A Schur complement for Rydberg atoms with blockade on an open chain of six sites

The bonds ⟨ij⟩ are 1–2, 2–3, 3–4, 4–5, 5–6. Each atom is 0 or 1 (excited, at energy δ), and bonded atoms are never both excited. Each allowed flip has amplitude −g. Enclose the lowest eigenvalue E₀ for
  g = 2 on sites 3, 4 and 1 elsewhere; δ = −3 on sites 1, 6 and 2 elsewhere

Bounds, including intermediate ones, are rounded outwards (lower ones down, upper ones up). Percentages come from the rounded numbers as printed.

No off-diagonal element is positive, so by Perron–Frobenius some ground state is nonnegative and has every symmetry. Up to the site permutation (1 6)(2 5)(3 4), the amplitudes (with their weights) are ψ₁ on 000000 (1), ψ₂ on 100000 (2), ψ₃ on 010000 (2), ψ₄ on 001000 (2), ψ₅ on 101000 (2), ψ₆ on 100100 (2), ψ₇ on 100010 (2), ψ₈ on 100001 (1), ψ₉ on 010100 (2), ψ₁₀ on 010010 (1), ψ₁₁ on 101010 (2), ψ₁₂ on 101001 (2). The weight w counts the configurations that share an amplitude. H is symmetric for the squared norm Σ wψ², and ⟨H⟩ = Σ wψ(Hψ)/Σ wψ². On the amplitudes, H acts as
  (Hψ)₁ = −2ψ₂ − 2ψ₃ − 4ψ₄
  (Hψ)₂ = −ψ₁ − 3ψ₂ − 2ψ₅ − 2ψ₆ − ψ₇ − ψ₈
  (Hψ)₃ = −ψ₁ + 2ψ₃ − ψ₇ − 2ψ₉ − ψ₁₀
  (Hψ)₄ = −2ψ₁ + 2ψ₄ − ψ₅ − ψ₆ − ψ₉
  (Hψ)₅ = −2ψ₂ − ψ₄ − ψ₅ − ψ₁₁ − ψ₁₂
  (Hψ)₆ = −2ψ₂ − ψ₄ − ψ₆ − ψ₁₂
  (Hψ)₇ = −ψ₂ − ψ₃ − ψ₇ − 2ψ₁₁
  (Hψ)₈ = −2ψ₂ − 6ψ₈ − 4ψ₁₂
  (Hψ)₉ = −2ψ₃ − ψ₄ + 4ψ₉ − ψ₁₁
  (Hψ)₁₀ = −2ψ₃ + 4ψ₁₀
  (Hψ)₁₁ = −ψ₅ − 2ψ₇ − ψ₉ + ψ₁₁
  (Hψ)₁₂ = −ψ₅ − ψ₆ − 2ψ₈ − 4ψ₁₂

Single out ψ₈, which has the lowest diagonal entry. Call its index a, and write Hₐₖ for the coefficient of ψₖ in (Hψ)ₐ. The block Q of the other amplitudes has no positive off-diagonal element. So for any positive vector u, it exceeds the diagonal matrix of the ratios dₖ = (Qu)ₖ/uₖ by a sum of squares. Eliminating those amplitudes then proves H ≥ E, if E is below every dₖ and Σₖ HₐₖHₖₐ/(dₖ − E) ≤ Hₐₐ − E. With u = (2, 4, 1, 1, 2, 2, 1, 1, 1, 1, 5) the ratios are −7, −23/4, −4, −7, −17/2, −8, −8, 0, 2, −4, −24/5, and E = −8.72 passes:
  2/(−23/4 + 8.72) + 8/(−24/5 + 8.72) ≤ 2.7143 ≤ −6 + 8.72 = 2.72.

For an upper bound, ψ = (2, 6, 0, 1, 3, 3, 1, 20, 0, 0, 1, 10) has Hψ = (−16, −53, −3, −8, −27, −26, −9, −172, −2, 0, −4, −86) and ⟨H⟩ = (−32 − 636 − 16 − 162 − 156 − 18 − 3440 − 8 − 1720)/(4 + 72 + 2 + 18 + 18 + 2 + 400 + 2 + 200) = −3094/359 ≤ −8.6183. Second-order perturbation theory, Hₐₐ − Σₖ HₐₖHₖₐ/(Hₖₖ − Hₐₐ), gives −6 − 2/3 − 4 ≈ −10.667, provably too low.

Hence −8.72 ≤ E₀ ≤ −8.6183, a gap of 3.9% of the trial energy's depth below the best unsymmetrized configuration (at −6). Numerically (uncertified) E₀ ≈ −8.6294, so the lower bound has 89% of the slack.